The 5gφ level of NeH¹⁰⁺ at R = 4 bohr

An electron in ℝ³ has H = −½Δ − 10/r_A − 1/r_B in atomic units, with A and B fixed 4 apart. In ξ = (r_A+r_B)/4 and η = (r_B−r_A)/4, 5gφ has axial angular momentum m = 3, no node in ξ and one node in η. We enclose the 5gφ eigenvalue E.

Bounds are rounded outwards (lower ones down, upper ones up). Gaps and percentages come from the printed numbers, unless stated otherwise.

At R = 0 the level is the 5g state of charge 11, at −121/50. 4fφ and 5gφ never cross, so at large R they end at −25/8 (n = 4 on A) and −2 (n = 5 on A), 5gφ with parabolic numbers n₁ = 0, n₂ = 1.

With E = −(1/8)p², 2r_Ar_B(H−E) splits into
X = −∂(ξ²−1)∂ + 9/(ξ²−1) + p²(ξ²−1) − 44ξ on ξ > 1 and Y = −∂(1−η²)∂ + 9/(1−η²) + p²(1−η²) − 36η on |η| < 1.
Let α be X's lowest eigenvalue, and β Y's second. Both grow with p, and they cancel at the p of 5gφ. So any p and λ with α ≥ λ ≥ −β prove E ≥ −(1/8)p², and the reverse inequalities prove the reverse.

For a lower bound take p = 4.3 and λ = −27.5, and put ν = 44/2p = 220/43 and x = 8.6(ξ−1). Expand in Laguerre functions, f = x^(3/2) e^(−x/2) Σ cₖLₖ⁽³⁾(x), whose squared norms go as the binomials C(k+3,3). X is the diagonal 17.2(k+2) − ν(ν−1) − 44, plus D†D with D = x d/dx + x/2 − 177/43, minus 38.7/(x+17.2). D†D is a sum of squares that link neighbouring k. The last term is −9/4 plus more squares, since f²x/(x+17.2) is the minimum of (f−d)² + xd²/17.2 over a second series d with coefficients dₖ. Dropping the squares that reach k ≥ 2 can only lower X + 27.5. It leaves a diagonal tail ≥ 28.9 and this form, exact in the proof and rounded here:
−5.410c₀² + 47.16c₁² + (2.616c₀ + 4c₁)² + 2.25(c₀ − d₀)² + 9(c₁ − d₁)² + 0.5233(d₀ − d₁)².
Gaussian elimination, here and below on the exact form, gives the pivots 2.77 (d₀), 1.86 (c₀), 9.33 (d₁), 8.58 (c₁). Each negative one counts an eigenvalue under λ, and with no negative pivot, α ≥ −27.5.

On series Σ (2l+1)uₗPₗ⁽³⁾(η) of associated Legendre functions, Y − 27.5 has the form Σ C(l+3,6)[(2l+1)(l²+l−63.5)uₗ² + 36(l+4)(uₗ−uₗ₊₁)² + 18.49(l+4)(l+5)(uₗ−uₗ₊₂)²/(2l+3)]. Dropping the squares that reach l ≥ 10 leaves a tail ≥ 46.5 and this symmetric 7×7 band matrix:
l | diagonal | to l+1 | to l+2 | pivot
3 | 6.549 | −252 | −115.0 | 6.55
4 | 374.7 | −2016 | −847.2 | −9322
5 | 4469 | −9072 | −3584 | 6901
6 | 28071 | −30240 | −11390 | 17712
7 | 123509 | −83160 | −30150 | 53872
8 | 360893 | −199584 | – | 147197
9 | 694968 | – | – | 223799
With one negative pivot, β ≥ 27.5 and E ≥ −(1/8)(4.3)² ≥ −2.312.

For an upper bound keep every square, but set the coefficients with k ≥ 2 or l ≥ 10 to zero, which can only raise α and β. At p = 4.22, λ = −28 and ν = 1100/211, X + 28 gives
−6.455c₀² + 41.70c₁² + (2.713c₀ + 4c₁)² + 4(1.713c₁)² + 2.25(c₀ − d₀)² + 9(c₁ − d₁)² + 0.5332(d₀ − d₁)² + 2.666d₁²,
which is about −3.6 at (d₀, c₀, d₁, c₁) = (5, 6, 0, −1), so α < −28. Y − 28 gives Σ C(l+3,6)[(2l+1)(l²+l−64)uₗ² + 36(l+4)(uₗ−uₗ₊₁)² + 17.8084(l+4)(l+5)(uₗ−uₗ₊₂)²/(2l+3)]:
l | diagonal | to l+1 | to l+2 | pivot
3 | −1.192 | −252 | −110.8 | −1.19
4 | 311.9 | −2016 | −815.9 | 53579
5 | 4179 | −9072 | −3452 | 5926
6 | 27074 | −30240 | −10970 | 14153
7 | 120690 | −83160 | −29038 | 30457
8 | 424098 | −199584 | – | 14344
9 | 1.260×10⁶ | – | – | −5.25×10⁶
With 2 negative pivots, β < 28 and E < −2.226.

Keeping N Laguerre and L Legendre terms, and tuning p, gives these bounds on E. The spreads are the distances between the two bounds on α, and on β, at the true p.
N | L | α spread | β spread | lower | upper | gap/(−E) | time
0 | 0 | – | – | −8.67 | none | – | 4 ms
2 | 3 | 0.3 | 30 | −4.58 | −1.90 | 119% | 9 ms
2 | 5 | 0.3 | 9 | −2.74 | −2.19 | 24% | 7 ms
2 | 7 | 0.3 | 0.5 | −2.282 | −2.243 | 1.7% | 8 ms
3 | 9 | 0.0008 | 0.004 | −2.24810 | −2.24784 | 0.012% | 7 ms
4 | 11 | 3×10⁻⁷ | 1×10⁻⁵ | −2.24787062 | −2.24786985 | 3.4×10⁻⁵% | 8 ms
4 | 13 | 3×10⁻⁷ | 2×10⁻⁸ | −2.247869904 | −2.247869886 | 8.0×10⁻⁷% | 8 ms
The first row, with no squares, solves 8p + 22/p − 484/p² = 62.25. With long cuts but one whole group of squares omitted, the bound is −4.38 without 36(1−η) (95% too low), −3.49 without p²(1−η²) (55% too low), −2.50 without D†D (11% too low) and −2.274 without the differences of the dₖ (1.2% too low).

Uncertified, the eigenfunctions of X and Y for 5gφ have ⟨ξ⟩ = 1.628, ⟨ξ²⟩ = 2.740, ⟨η⟩ = 0.379 and ⟨η²⟩ = 0.262. So ⟨1/r_A⟩ = (1/2)(1.628 + 0.379)/(2.740 − 0.262) = 0.405, ⟨1/r_B⟩ = (1/2)(1.628 − 0.379)/(2.740 − 0.262) = 0.252. Their unrounded values give ⟨−½Δ⟩ = 2.05 and, by the virial theorem, dE/dR = 0.049.

Changing B's charge at R = 4, cuts that reach a gap of 0.01% before rounding give:
Z_B | p | N | L | E
0 | 4.0 | 3 | 10 | [−2.0001, −1.9999]
0.25 | 4.1 | 3 | 10 | [−2.0613, −2.0611]
0.5 | 4.1 | 3 | 10 | [−2.1230, −2.1228]
0.75 | 4.2 | 3 | 10 | [−2.1852, −2.1851]
1 | 4.2 | 3 | 10 | [−2.2480, −2.2478]
1.25 | 4.3 | 3 | 10 | [−2.3113, −2.3111]
1.5 | 4.4 | 3 | 10 | [−2.3751, −2.3749]